Relaxation rate of a birth–death process with pairwise autocatalysis

A count n = 0, 1, 2, … rises by one at rate b(n) = 3 + 2n + n(n − 1) (inflow + division + pairwise autocatalysis) and falls by one at rate d(n) = 4n + 0.1n(n − 1) + 0.2n(n − 1)(n − 2) (decay + pairwise competition + three-body loss). Bound the generator's gap Δ, with no cut-off on n.

Bounds are rounded outwards (lower ones down, upper ones up), and the constant B in Hardy's inequality is rounded up. Percentages come from the printed bounds.

For any observable f, the differences f(n+1) − f(n) decay under a tridiagonal matrix whose row n is −d(n), a(n) = b(n) + d(n+1), −b(n+1). Constants drop out, so its lowest level is Δ. A positive trial vector with successive ratios v(n) gives Chen's Barta-type bound Δ ≥ inf κ(n), κ = a(n) − d(n)/v(n−1) − b(n+1)v(n).
With v = 1, κ = 0.6n² − 2.4n + 2, and runs 2, 0.2, −0.4, 0.2, 2, 5, …. Its least value is at n = 2, and gives no bound.

From π(n+1)/π(n) = b(n)/d(n+1), the equilibrium π runs 0.328, 0.246, 0.150, 0.098, 0.067, 0.045, 0.029, 0.018, 0.010, 0.0052, 0.0025, …, with median 1. Hardy's inequality gives Δ ≥ 1/(4B), where B is the largest product of a tail's probability and the resistance Σ1/(πb) between it and the median. From the unrounded π, the largest on each side are 1/b(0) = 1/3 for n = 0 and 0.2760 × 1.554 for n ≥ 3. So Δ ≥ 1/(4 × 0.429) ≥ 0.582.

To force κ ≥ x, take p(n) = b(n+1)v(n) from the pivots p(n) = a(n) − x − b(n)d(n)/p(n−1):
n | b | d | a | p at x = 2.03, rounded down | at 2.04, up
0 | 3 | 0 | 7 | 4.97 | 4.96
1 | 5 | 4 | 13.2 | 7.145 | 7.128
2 | 9 | 8.2 | 22.8 | 10.44 | 10.41
3 | 15 | 13.8 | 37 | 15.14 | 15.08
4 | 23 | 22 | 57 | 21.54 | 21.41
5 | 33 | 34 | 84 | 29.88 | 29.56
6 | 45 | 51 | 119.2 | 40.36 | 39.53
7 | 59 | 74.2 | 163.8 | 53.3 | 51.02
8 | 75 | 104.8 | 219 | 69.5 | 62.91
9 | 93 | 144 | 286 | 91.27 | 71.09
10 | 113 | 193 | 366 | 125 | 57.18
11 | 135 | 253 | 460.2 | 184.9 | −139.1
12 | 159 | 325.2 | 569.8 | – | –
As p(11) ≥ b(12), continue with v = 1. Then κ(12 + j) − 2.03 ≥ 0.6j² + 12j + 57.57 ≥ 0, so Δ ≥ 2.03. The pivot −139.1 shows that a finite block has a level at or below 2.04, so Δ ≤ 2.04.

The same two tests, with x optimized:
pivots kept | tail v | Δ ≥ | Δ ≤ | width over the best upper bound | seconds
2 | 1 | none | 4.66 | – | 0.05
5 | 1 | 0.698 | 2.56 | 92% | 0.05
7 | 1 | 1.71 | 2.20 | 24% | 0.05
10 | 1 | 2.019 | 2.051 | 1.6% | 0.05
12 | 1 | 2.0328 | 2.0370 | 0.21% | 0.05
15 | 1 | 2.03433 | 2.03447 | 0.0069% | 0.05
17 | 1 | 2.03436 | 2.03438 | <0.001% | 0.05

So 2.03436 ≤ Δ ≤ 2.03438, a width of under 0.001% of the upper bound. Hardy reaches 29% of that bound. The test function n has ⟨b⟩/Var n ≈ 12.2/4.15, about 1.45 times that bound (uncertified).